The order of the low levels of two electrons on three charges 5/4 (line with spacings R and 5R/4, R = 1.25 bohr)

Two electrons move in the continuum around fixed point charges: X(1), X(2) and X(3) lie on a line in that order, with spacings R and 5R/4, where R = 1.25. In atomic units Ĥ = h₁ + h₂ + 1/r₁₂, with h = −∇²/2 − (5/4)/r_X(1) − (5/4)/r_X(2) − (5/4)/r_X(3). Energies omit the Coulomb energy among the centres, (25/16)/1.25 + (25/16)/1.5625 + (25/16)/2.8125 ≈ 2.806. The point group is C∞v, of whose rotations about the z axis only multiples of 45° are used to sort the states. Levels are numbered 1¹Σ⁺, 2¹Σ⁺, … in each sector. How much of their order can be proved?

Bounds are rounded outwards (lower ones down, upper ones up). Gaps come from the printed numbers.

The states of h below −0.336 are counted by the eigenvalues above 1 of its Birman–Schwinger kernel. Expanding that in 1518 Sturmians, with a bound on the rest, shows that eigenvalue number 31 is at most 0.958, so there are only 30: 10×σ + 6×π + 3×δ + φ. Gaussian orbitals |i⟩ approximate those, and 5×σ + 3×π + δ more allow for correlation. Bounds on their residuals prove h ≥ Σ eᵢ|i⟩⟨i| − 0.336(1 − P), where P projects on all 43. These are the main ones used below, with their radius about the centre of charge, their mean inverse distance from each kind of centre (which shows where they sit) and their e:

orbital | √⟨r²⟩ | ⟨1/r_X(1)⟩ | ⟨1/r_X(2)⟩ | ⟨1/r_X(3)⟩ | e
1σ | 1.19 | 0.95 | 1.34 | 0.66 | −2.5872
2σ | 1.72 | 0.83 | 0.69 | 1.06 | −1.9048
3σ | 2.17 | 0.74 | 0.85 | 0.68 | −1.2509
1π | 2.13 | 0.51 | 0.60 | 0.47 | −1.2136
4σ | 2.9 | 0.46 | 0.44 | 0.43 | −0.9236

Without repulsion a configuration has its bare energy, the sum of its e. A state with an electron outside P is only known to lie above −2.5872 − 0.336 = −2.9232, a ceiling on every bound from these orbitals. Bazley's projection restores part of the repulsion: by Cauchy–Schwarz, 1/r₁₂ is at least the operator that is (Q r₁₂ Q)⁻¹ on a set Q of configurations and 0 elsewhere, so that replacement lowers every level. Here Q holds all 1849 products, and the true Ĥ in the same space gives upper bounds (25 s). Each gap is relative to the level's distance below the one-electron ion at −2.586.

level | leading configuration (uncertified) | its bare energy | lower | upper | gap
1¹Σ⁺ | (1σ)² 93% | −2.5872 − 2.5872 = −5.1744 | −4.416 | −4.385 | 1.7%
1³Σ⁺ | 1σ 2σ 98% | −2.5872 − 1.9048 = −4.4920 | −4.018 | −4.012 | 0.42%
2¹Σ⁺ | 1σ 2σ 91% | −2.5872 − 1.9048 = −4.4920 | −3.789 | −3.756 | 2.8%
2³Σ⁺ | 1σ 3σ 92% | −2.5872 − 1.2509 = −3.8381 | −3.369 | −3.361 | 1.0%
1³Π | 1σ 1π 95% | −2.5872 − 1.2136 = −3.8008 | −3.349 | −3.342 | 0.93%
3¹Σ⁺ | (2σ)² 44% | −1.9048 − 1.9048 = −3.8096 | −3.324 | −3.297 | 3.8%
1¹Π | 1σ 1π 88% | −2.5872 − 1.2136 = −3.8008 | −3.289 | −3.275 | 2.0%
4¹Σ⁺ | 1σ 4σ 52% | −2.5872 − 0.9236 = −3.5108 | −3.194 | −3.180 | 2.4%
3³Σ⁺ | 1σ 4σ 89% | −2.5872 − 0.9236 = −3.5108 | −3.146 | −3.138 | 1.4%

The same calculation puts every other level at −3.069 or above, so exactly 4·1 + 1·2 + 3·3 + 1·6 = 21 states lie lower, counting each level's spin and spatial degeneracy. The proved order is 1¹Σ⁺ < 1³Σ⁺ < 2¹Σ⁺ < 2³Σ⁺ < 1³Π < 3¹Σ⁺ < 1¹Π < 4¹Σ⁺ < 3³Σ⁺.

Separate Temple–Lehmann bounds with correlated Gaussians narrow 1¹Σ⁺ to [−4.3890728, −4.3890413], 1³Σ⁺ to [−4.0125791, −4.0125514] and 1³Π to [−3.343799, −3.343544].

Where one configuration makes up at least half of both a triplet and a singlet of the same symmetry, the best of these enclosures test Hund's rule. The means are those of the pure configuration in each spin:

configuration | levels | ⟨r₁₂⟩ | ⟨1/r₁₂⟩ | singlet − triplet | lower level
1σ 2σ | 1³Σ⁺, 2¹Σ⁺ | 2.29, 1.61 | 0.501, 0.824 | [0.2235514, 0.2565791] | triplet
1σ 1π | 1³Π, 1¹Π | 2.38, 2.11 | 0.491, 0.613 | [0.054544, 0.068799] | triplet
1σ 4σ | 3³Σ⁺, 4¹Σ⁺ | 2.96, 2.93 | 0.393, 0.439 | [−0.056, −0.034] | singlet